Completing the square for He₄H₂⁹⁺ as a piece of the body-centred cubic lattice

Nuclei 1–6, of charges 2, 2, 1, 1, 2, 2, are fixed at (0,1,0), (1,0,1), (1,2,1), (2,1,0), (2,3,0) and (3,2,1), in units of 0.8/√3. An electron in ℝ³, at distances r₁, …, r₆ from them, has H = −½Δ − 2/r₁ − 2/r₂ − 1/r₃ − 1/r₄ − 2/r₅ − 2/r₆ in atomic units. We bound its ground energy E from below by an inequality that holds point by point.

Bounds are rounded outwards (lower ones down, upper ones up), and the proved floor on W also leaves a small margin. Gaps, and the percentages of them closed, come from the printed numbers.

For any real vector field F, ‖∇ψ + Fψ‖² ≥ 0 shows that E is at least the infimum of W = V + ½div F − ½|F|², V being H's potential. With unit vectors uᵢ pointing away from the nuclei, div uᵢ = 2/rᵢ. So F = 2u₁ + 2u₂ + u₃ + u₄ + 2u₅ + 2u₆ cancels V exactly, but reaches |F| = 10 far away and proves only E ≥ −50.

The point group C₂h makes the sites within {1,2,5,6} and {3,4} equivalent. The distances are
site | to 1 | to 2 | to 3 | to 4 | to 5 | to 6
1 | 0 | 0.8 | 0.8 | 0.924 | 1.31 | 1.53
3 | 0.8 | 0.924 | 0 | 0.8 | 0.8 | 0.924

Keep those cusps but let F = Σ fᵢuᵢ weaken with tᵢ = rᵢ/(rᵢ + 0.8). Then V + ½div F = Σ [(fᵢ − Zᵢ)/rᵢ + ½uᵢ·∇fᵢ], Zᵢ being the charges. Tuning the coefficients, and then searching among round ones nearby, gives
f₁ = 2 − 3.4t₁ − 5.1t₁² + 1.4t₁t₂ + t₁t₃ + 0.1t₁t₄ + 0.5t₁t₅ + 1.8t₁t₆,
f₃ = 1 − 2.1t₃ − 0.9t₃² + 2t₃(t₁+t₅) + 1.3t₃(t₂+t₆) + 1.1t₃t₄,
and the others by symmetry. Far away every t is 1, so Σ fᵢ = 4×(−1.7) + 2×5.7 = 4.6 and W = −10.58. At some nearer points, in floating point, with W from the two rounded columns before it:
point | all tᵢ | all fᵢ | V + ½div F | ½F² | W
centroid | 0.49 0.49 0.33 0.33 0.49 0.49 | 0.18 0.18 1.40 1.40 0.18 0.18 | −11.598 | 0.000 | −11.598
midway 1–2 | 0.33 0.33 0.49 0.49 0.63 0.63 | 1.12 1.12 1.58 1.58 −0.79 −0.79 | −10.205 | 0.687 | −10.892
midway 1–3 | 0.33 0.49 0.33 0.49 0.56 0.60 | 1.11 0.24 1.44 1.57 −0.21 −0.59 | −10.473 | 0.794 | −11.267
midway 1–4 | 0.37 0.45 0.45 0.37 0.56 0.59 | 0.97 0.44 1.50 1.49 −0.24 −0.52 | −10.763 | 0.721 | −11.484
midway 1–5 | 0.45 0.56 0.37 0.45 0.45 0.56 | 0.54 −0.29 1.49 1.59 0.54 −0.29 | −10.104 | 1.499 | −11.603
At a nucleus W stays finite, but can depend on the direction of approach: −10.44 ± 0.61 at 1 and −10.30 ± 0.89 at 3. The lowest value that a search finds is −11.659, at the distances 0.93, 0.67, 0.50, 0.46, 0.93, 0.67 from the nuclei. Points prove nothing between them, so interval arithmetic covers space, up to symmetry, with about 100000 boxes, and proves W ≥ −11.67 in all of them and beyond. Hence E ≥ −11.67.

W is concave in the coefficients, so tuning them is a convex problem. The proved floors below come from unrounded coefficients, tuned with a penalty on their size and a margin far away to spare boxes; the last column is the optimum without those, on sample points and uncertified. If ten million boxes give no proof, the penalty is raised, and the table counts only the last try. Gaps are measured from the top of −11.3391 ≤ E ≤ −11.3291, which 13 Sturmian shells give in 1.0 s.
terms in fᵢ | coefficients | E ≥ | gap/(−E) | boxes | time | optimum
tᵢ | 2 | −16.5 | 46% | 3000 | 0.2 s | −16.4
up to tᵢ² | 4 | −15.3 | 35% | 20000 | 0.2 s | −15.1
up to tᵢ⁴ | 8 | −12.7 | 12% | 200000 | 0.5 s | −12.6
up to tᵢ², tᵢtⱼ | 12 | −11.63 | 2.7% | 400000 | 2.0 s | −11.60
up to tᵢ³, tᵢtⱼ | 14 | −11.47 | 1.2% | 4000000 | 17 s | −11.46
up to tᵢ⁴, tᵢtⱼ, tᵢ²tⱼ, tᵢtⱼ² | 32 | −11.411 | 0.72% | 7000000 | 29 s | −11.393

From the optimum −15.1, two more powers of tᵢ close 66% of the gap, and the products tᵢtⱼ instead close 93%. Leaving out one product and its symmetric partners lowers the optimum −11.60 to −11.66 for t₁t₃ (0.8 apart), but widens the fourth row's optimal gap by under a fifth for t₁t₂ (0.8 apart), t₁t₄ (0.924 apart), t₁t₅ (1.31 apart), t₁t₆ (1.53 apart) or t₃t₄ (0.8 apart).